Testing the textbook uncertainty estimate for a three-term power-law potential in three dimensions

(a) A particle in three dimensions has H = −∇² + V with V = r²/4 − 4/r + 2/r² (ħ²/2m = 1). E₀ is its lowest energy. The kinetic energy here is at least (9/4)/⟨r²⟩. Let C be the minimum over s > 0 of F = 9/(4s²) + V(s). Prove or refute the claim E₀ ≥ C.
(b) As in (a), with V = 2r² − 4/r + 2/r².
(c) As in (a), with V = 9r² − 4/r + 2/r².

Bounds, including those on C, are rounded outwards (lower ones down, upper ones up). Gaps and percentages come from the rounded numbers as printed.

(a) The ground state has no node, so work among radial states. Here ∇²ψ = ψ″ + 2ψ′/r, with weight r².

Jensen's inequality would settle it if V were convex in r², but −4/r is concave in it. Here F = s²/4 − 4/s + 17/(4s²), and
  s²(F + 2/9) = s⁴/4 + 2s²/9 − 4s + 17/4 = (1/4)(s² − 7/3)² + (25/18)(s − 36/25)² + 2/225 ≥ 0
while F(3/2) = 9/16 − 8/3 + 17/9 = −31/144 < −0.215. So C is at most that, and at least −2/9 > −0.223.

For real W(r), integrating ‖ψ′ + Wψ‖² by parts gives H = A†A + U, with A = d/dr + W and U = V + div W − W², where div W = W′ + 2W/r (it is enough to treat ψ that vanish near r = 0). As A†A ≥ 0, E₀ ≥ inf U, and a number lies under U if the difference can be written with no negative term. With W = kr + b + a/r, U = (1/4 − k²)r² − 2bkr − 2ak − b² + 3k + (−2ab + 2b − 4)/r + (−a² + a + 2)/r², and inf U is largest near a = −0.919, b = 0.813 and k = 0.372. For W = 9r/25 + 21/25 − 23/(25r),
  div W = 27/25 + 42/(25r) − 23/(25r²) and W² = 81r²/625 + 378r/625 + 27/625 − 966/(625r) + 529/(625r²)
  U = 301r²/2500 − 378r/625 + 648/625 − 484/(625r) + 146/(625r²)
  r²(U + 4/125) = 301r⁴/2500 − 378r³/625 + 668r²/625 − 484r/625 + 146/625 = (r − 2)²[(301/2500)(r − 22/43)² + 16/1075] + (6/125)(r − 1)² ≥ 0
so E₀ ≥ −4/125 = −0.032. That exceeds C, so the claim is true here.

Upper bound. The mean energy of any trial state is at least E₀. The state ψ = r e^(−ar) has ⟨rⁿ⁺¹⟩/⟨rⁿ⟩ = (n + 5)/(2a), and kinetic energy a²/3. So ⟨H⟩ = a²/3 + 15/(8a²) − 2a + 2a²/3, which has a minimum near a = 1.53, and a = 3/2 gives E₀ ≤ 3/4 + 5/6 − 3 + 3/2 = 1/12 < 0.084.

A more flexible state does better. Take ψ = (1 + 2r)φ with φ = r e^(−2r), so that ψ′/φ = −4r + 2 + 1/r. Averaging over the normalized φ², ⟨rⁿ⁺¹⟩/⟨rⁿ⟩ = (n + 5)/4, so ⟨1/r²⟩ = 4/3, ⟨1/r⟩ = 1, ⟨r⟩ = 5/4, ⟨r²⟩ = 15/8, ⟨r³⟩ = 105/32 and ⟨r⁴⟩ = 105/16. Then
  norm = ⟨4r² + 4r + 1⟩ = 15/2 + 5 + 1 = 27/2
  kinetic = ⟨16r² − 16r − 4 + 4/r + 1/r²⟩ = 30 − 20 − 4 + 4 + 4/3 = 34/3
  potential = ⟨r⁴ + r³ + r²/4 − 16r − 8 + 4/r + 2/r²⟩ = 105/16 + 105/32 + 15/32 − 20 − 8 + 4 + 8/3 = −529/48
and E₀ ≤ (34/3 − 529/48)/(27/2) = 5/216 < 0.024.

So −0.032 ≤ E₀ ≤ 0.024, a gap of 3.1% of the zero-point energy (1.78). Numerically (uncertified) E₀ ≈ 0.0094. On the same scale the lower bound misses it by 2.3%, and the upper bounds 0.084 and 0.024 by 4.2% and 0.82%. C ≈ −0.2153 lies below the numerical E₀ by 13% of that scale.

(b) Jensen's inequality would settle it if V were convex in r², but −4/r is concave in it. Here F = 2s² − 4/s + 17/(4s²), and
  s²(F − 56/25) = 2s⁴ − 56s²/25 − 4s + 17/4 = 2(s² − 21/20)² + (49/25)(s − 50/49)² + 41/9800 ≥ 0
while F(1) = 2 − 4 + 17/4 = 9/4 = 2.25. So C is at most that, and at least 56/25 = 2.24.

With W = br + a/r, U = (2 − b²)r² + 3b − 2ab − 4/r + (−a² + a + 2)/r², and inf U is largest near a = −0.341 and b = 1.41. For W = 7r/5 − 2/(5r),
  div W = 21/5 − 2/(5r²) and W² = 49r²/25 − 28/25 + 4/(25r²)
  U = r²/25 + 133/25 − 4/r + 36/(25r²)
  r²(U − 5/2) = r⁴/25 + 141r²/50 − 4r + 36/25 = (25/9)(r − 18/25)² + r⁴/25 + 19r²/450 ≥ 0
so E₀ ≥ 5/2 = 2.5. That exceeds C, so the claim is true here.

Upper bound. The state ψ = r e^(−a²r²/2) has ⟨rⁿ⁺²⟩/⟨rⁿ⟩ = (n + 5)/(2a²) and ⟨r⟩ = 8/(3√π·a), and kinetic energy 7a²/6. So ⟨H⟩ = 7a²/6 + 5/a² − 16a/(3√π) + 4a²/3, which has a minimum near a = 1.37, and a = 4/3 gives E₀ ≤ 56/27 + 45/16 − 64/(9√π) + 64/27 < 3.25.

So 2.50 ≤ E₀ ≤ 3.25, a gap of 20% of the zero-point energy (3.83). Numerically (uncertified) E₀ ≈ 3.164. On the same scale the lower bound misses it by 17%, and the upper by 2.2%. C ≈ 2.244 lies below the numerical E₀ by 24% of that scale.

(c) Jensen's inequality would settle it if V were convex in r², but −4/r is concave in it. Here F = 9s² − 4/s + 17/(4s²), and
  s²(F − 291/40) = 9s⁴ − 291s²/40 − 4s + 17/4 = 9(s² − 11/20)² + (21/8)(s − 16/21)² + 31/8400 ≥ 0
while F(3/4) = 81/16 − 16/3 + 68/9 = 1049/144 < 7.29. So C is at most that, and at least 291/40 > 7.27.

With W = br + a/r, U = (9 − b²)r² + 3b − 2ab − 4/r + (−a² + a + 2)/r², and inf U is largest near a = −0.537 and b = 3.00. For W = 3r − 1/(2r),
  div W = 9 − 1/(2r²) and W² = 9r² − 3 + 1/(4r²)
  U = 12 − 4/r + 5/(4r²)
  r²(U − 44/5) = 16r²/5 − 4r + 5/4 = (16/5)(r − 5/8)² ≥ 0
so E₀ ≥ 44/5 = 8.8. That exceeds C, so the claim is true here.

Upper bound. The state ψ = r e^(−a²r²/2) has ⟨rⁿ⁺²⟩/⟨rⁿ⟩ = (n + 5)/(2a²) and ⟨r⟩ = 8/(3√π·a), and kinetic energy 7a²/6. So ⟨H⟩ = 7a²/6 + 45/(2a²) − 16a/(3√π) + 4a²/3, which has a minimum near a = 1.90, and a = 15/8 gives E₀ ≤ 525/128 + 32/5 − 10/√π + 75/16 = 9721/640 − 10/√π < 9.55.

So 8.80 ≤ E₀ ≤ 9.55, a gap of 10% of the zero-point energy (7.42). Numerically (uncertified) E₀ ≈ 9.474. On the same scale the lower bound misses it by 9.1%, and the upper by 1.0%. C ≈ 7.283 lies below the numerical E₀ by 30% of that scale.